Two electrons in an elliptic quantum dot in a magnetic field

Two electrons in a trap with frequencies 1 and 1.5, and a magnetic field of cyclotron frequency 1.5, have the relative Hamiltonian H = p² + ¼[1.5625x² + 2.8125y²] − 0.75L + λ/r on ℝ², in oscillator units, with λ = 6 and L the angular momentum. E₁ ≤ E₂ ≤ … are its singlet levels that are even under inversion.

Bounds, including ρ, are rounded outwards (lower ones down, upper ones up), and the starting bound on E₁₀ is lowered by a further 0.001. Gaps come from the printed numbers.

At λ = 0 the modes have frequencies ½[√(2.5² + 1.5²) ∓ √(0.5² + 1.5²)], so the levels 0.6671686(i + ½) + 2.2483074(j + ½), with i + j even, begin with 1.4577 at (0, 0), 2.7921 at (2, 0), 4.1264 at (4, 0), 4.3732 at (1, 1), 5.4607 at (6, 0), 5.7076 at (3, 1), 5.9544 at (0, 2), 6.7951 at (8, 0), 7.0419 at (5, 1) and 7.2887 at (2, 2). The tangent 6/r ≥ 9/2.3 − 3r²/2.3³ takes 0.98627 off each squared trap frequency, leaving modes 0.0702 and 1.8768. So E₁ ≥ 4.886 from 3.9130 + 0.5 × 0.0702 + 0.5 × 1.8768 and E₂ ≥ 5.026 from 3.9130 + 2.5 × 0.0702 + 0.5 × 1.8768.

Trial functions are rᵏ exp(ilθ) exp(−0.35r²), with θ the angle from the x axis and |l| ≤ k ≤ D, where the two lowest powers of l = 0 enter only as 1 + λr to keep ⟨H²⟩ finite. H sends rᵏ to (l² − k²)rᵏ⁻² + λrᵏ⁻¹ + (1.4k + 1.4 − 0.75l)rᵏ + (0.213125 − 0.3125 cos²θ)rᵏ⁺², and between l = −2, 0 and 2, cos²θ has diagonal 1/2, 1/2, 1/2 and couplings 1/4 and 1/4.

Levels rise with λ, and if Eₙ₊₁ ≥ ρ, a state with mean η < ρ and variance σ² proves Eₙ ≥ η − σ²/(ρ − η). So start from E₁₀ ≥ 7.287, and raise λ while the Ritz value of E₉ (D = 28) stays under that.
λ | Ritz values just below η | η − σ²/(ρ − η) | from here on
0.5 | 5.63, 5.99, 6.26, 6.94 | 7.2459 − (5.3×10⁻¹³)/(7.287 − 7.2459) | E₉ ≥ 7.245
1.3 | 5.55, 5.91, 6.43, 6.74 | 7.1833 − (2.9×10⁻¹⁰)/(7.245 − 7.1833) | E₈ ≥ 7.183
2 | 4.96, 6.04, 6.15, 6.81 | 7.1592 − (5.5×10⁻¹⁴)/(7.183 − 7.1592) | E₇ ≥ 7.159
2.5 | 4.32, 5.16, 6.31, 6.36 | 7.07603 − (7.15×10⁻¹⁴)/(7.159 − 7.07603) | E₆ ≥ 7.076
3.7 | 4.48, 5.07, 5.66, 6.72 | 7.0147 − (1.1×10⁻¹⁵)/(7.076 − 7.0147) | E₅ ≥ 7.014
4.4 | 4.82, 5.49, 5.96 | 6.9553 − (6.3×10⁻¹²)/(7.014 − 6.9553) | E₄ ≥ 6.955

At λ = 6, take ρ = 6.955. On the lowest three Ritz vectors, each negative eigenvalue μ of H − ρ against (H − ρ)² gives one of Lehmann's lower bounds ρ + 1/μ, from E₃ down. E₁'s gap is relative to its Coulomb shift 4.08.
D | functions | E₃ | E₂ | E₁ | σ² for E₁ | gap | time
4 | 12 | [6.41, 7.04] | [5.57, 6.45] | ≤ 5.600 | 0.12 | – | 10 ms
6 | 24 | [6.45, 6.75] | [5.96, 6.35] | [5.513, 5.549] | 0.019 | 0.88% | 20 ms
8 | 40 | [6.57, 6.69] | [6.275, 6.315] | [5.5401, 5.5421] | 0.0022 | 0.049% | 30 ms
12 | 84 | [6.6719, 6.6748] | [6.30833, 6.30876] | [5.541463, 5.541474] | 1.4×10⁻⁵ | 0.00027% | 50 ms
16 | 144 | [6.674583, 6.674604] | [6.3087040, 6.3087064] | [5.541470803, 5.541470838] | 4.8×10⁻⁸ | 8.6×10⁻⁷% | 90 ms
Neither 2.7921 nor 5.026 could have served as Temple's ρ for E₁. E₁'s trial state has weights 0.0029, 0.1640, 0.6248, 0.1834, 0.0228, 0.0019, 0.0001 in l = −2, 0, 2, 4, 6, 8, 10, and under 0.0001 in each other l.